Is (p, p, μ⁻) bound?

With rounded mass ratios and Coulomb forces alone, (p, p, μ⁻) has masses 9, 9 and 1 and charges 1, 1 and −1. In the 3D continuum (ħ = 1),
H = p₁²/18 + p₂²/18 + p₃²/2 + 1/r₁₂ − 1/r₁₃ − 1/r₂₃.
E is the bottom of the spectrum at zero total momentum, with no exchange symmetry imposed.

Final and intermediate bounds are rounded outwards (lower ones down, upper ones up), with their coefficients rounded in the safe direction and the limit on ε down. Percentages come from the printed numbers.

1. The threshold. The atom 13 has reduced mass 0.9 and energy −0.45, so binding means E < −0.45.

2. One exponential. Any state's mean energy bounds E from above. Put r₁₂ = x + y, r₁₃ = x + z, r₂₃ = y + z, with volume r₁₂r₁₃r₂₃ dx dy dz. For the weight exp(−αx − βy − γz), let Π = αβγ. In units of 1/Π³, the overlap (the integral of 1) is 2(α + β + γ)(αβ + αγ + βγ) − 4Π, and the integral of 1/r₁₂ is 2α²β² + (α + β + γ)Π. By parts, ψ = e^(−F) has ⟨p²⟩ = ⟨∇²F⟩/2. Between two exponentials with exponents a, b and a′, b′ at a particle, its p² gives (a + b)(a′ + b′) − (ab′ + a′b)(1 − cos θ), with θ the angle there, and the integral of 1 − cos θ₁ is 4α²(β + γ). Take ψ = exp(−r₁₂/2 − 13r₂₃/2).
ψ² has (α, β, γ) = (1, 14, 13), Π = 182 and overlap 2·28·209 − 4·182 = 10976. 1/r₁₂ gives 2·14² + 5096 = 5488, 1/r₁₃ gives 2·13² + 5096 = 5434 and 1/r₂₃ gives 2·182² + 5096 = 71344.
Then p₁² gives (1/2)·5488 = 2744, p₂² gives (1/2)·5488 + (13/2)·71344 = 466480 and p₃² gives (13/2)·71344 = 463736. The kinetic energy is (1/18)·2744 + (1/18)·466480 + (1/2)·463736 = 257936 and the net attraction is −5488 + 5434 + 71344 = 71290.
Multiplying the exponents by λ gives ⟨H⟩ ≤ 23.5λ² − 6.49508λ. At λ ≈ 0.1382, E ≤ −6.49508²/(4·23.5) ≤ −0.44878. That is 0.27% above −0.45.

3. Two exponentials. Take ψ = φ + χ, with φ = exp(−r₁₂ − 9r₁₃ − 2r₂₃) and χ = exp(−r₁₂ − 2r₁₃ − 9r₂₃).
φ² has (α, β, γ) = (20, 6, 22), Π = 2640 and overlap 2·48·692 − 4·2640 = 55872. 1/r₁₂ gives 2·120² + 126720 = 155520, 1/r₁₃ gives 2·440² + 126720 = 513920 and 1/r₂₃ gives 2·132² + 126720 = 161568.
Then p₁² gives 155520 + 9·513920 = 4780800, p₂² gives 155520 + 2·161568 = 478656 and p₃² gives 9·513920 + 2·161568 = 4948416. The kinetic energy is (1/18)·4780800 + (1/18)·478656 + (1/2)·4948416 = 2766400 and the net attraction is −155520 + 513920 + 161568 = 519968.
φχ has (α, β, γ) = (13, 13, 22), Π = 3718 and overlap 2·48·741 − 4·3718 = 56264. 1/r₁₂ gives 2·169² + 178464 = 235586, 1/r₁₃ gives 2·286² + 178464 = 342056 and 1/r₂₃ gives 2·286² + 178464 = 342056. The three 1 − cos θ give 23660, 23660 and 50336.
Then p₁² gives 30·56264 − 11·23660 = 1427660, p₂² gives 30·56264 − 11·23660 = 1427660 and p₃² gives 121·56264 − 85·50336 = 2529384. The kinetic energy is (1/18)·1427660 + (1/18)·1427660 + (1/2)·2529384 = 12809888/9 and the net attraction is −235586 + 342056 + 342056 = 448526.
χ² mirrors φ², so φχ counts with the relative weight (120/169)³ ≈ 0.3580005. The sums are about 76014.54 for the norm, 3275950 for the kinetic energy and 680540.5 for the attraction.
Multiplying the exponents by λ gives ⟨H⟩ ≤ 43.0964λ² − 8.95276λ. At λ ≈ 0.1039, E ≤ −8.95276²/(4·43.0964) ≤ −0.46495.

Result: E ≤ −0.46495. The system is bound by at least 0.46495 − 0.45 = 0.01495, or about 3.3% of the atom's binding energy, which step 2's state missed. A large basis gives −0.49508 (uncertified), so the proof finds about 33% of the binding.
Step 3's state has ⟨1/r₁₂⟩ ≤ 0.328, ⟨1/r₁₃⟩ ≈ 0.629 and ⟨1/r₂₃⟩ ≈ 0.629. So it stays below −0.45 while the coefficient of 1/r₁₂ is under 1 + 0.01495/0.328 ≥ 1.045. Its symmetry also makes ⟨H⟩ the same for the inverse masses 1/9 ± ε, whose threshold is −(1/2)/(10/9 − ε). Since 10/9 − (1/2)/0.46495 > 0.035, those bind for all ε ≤ 0.035.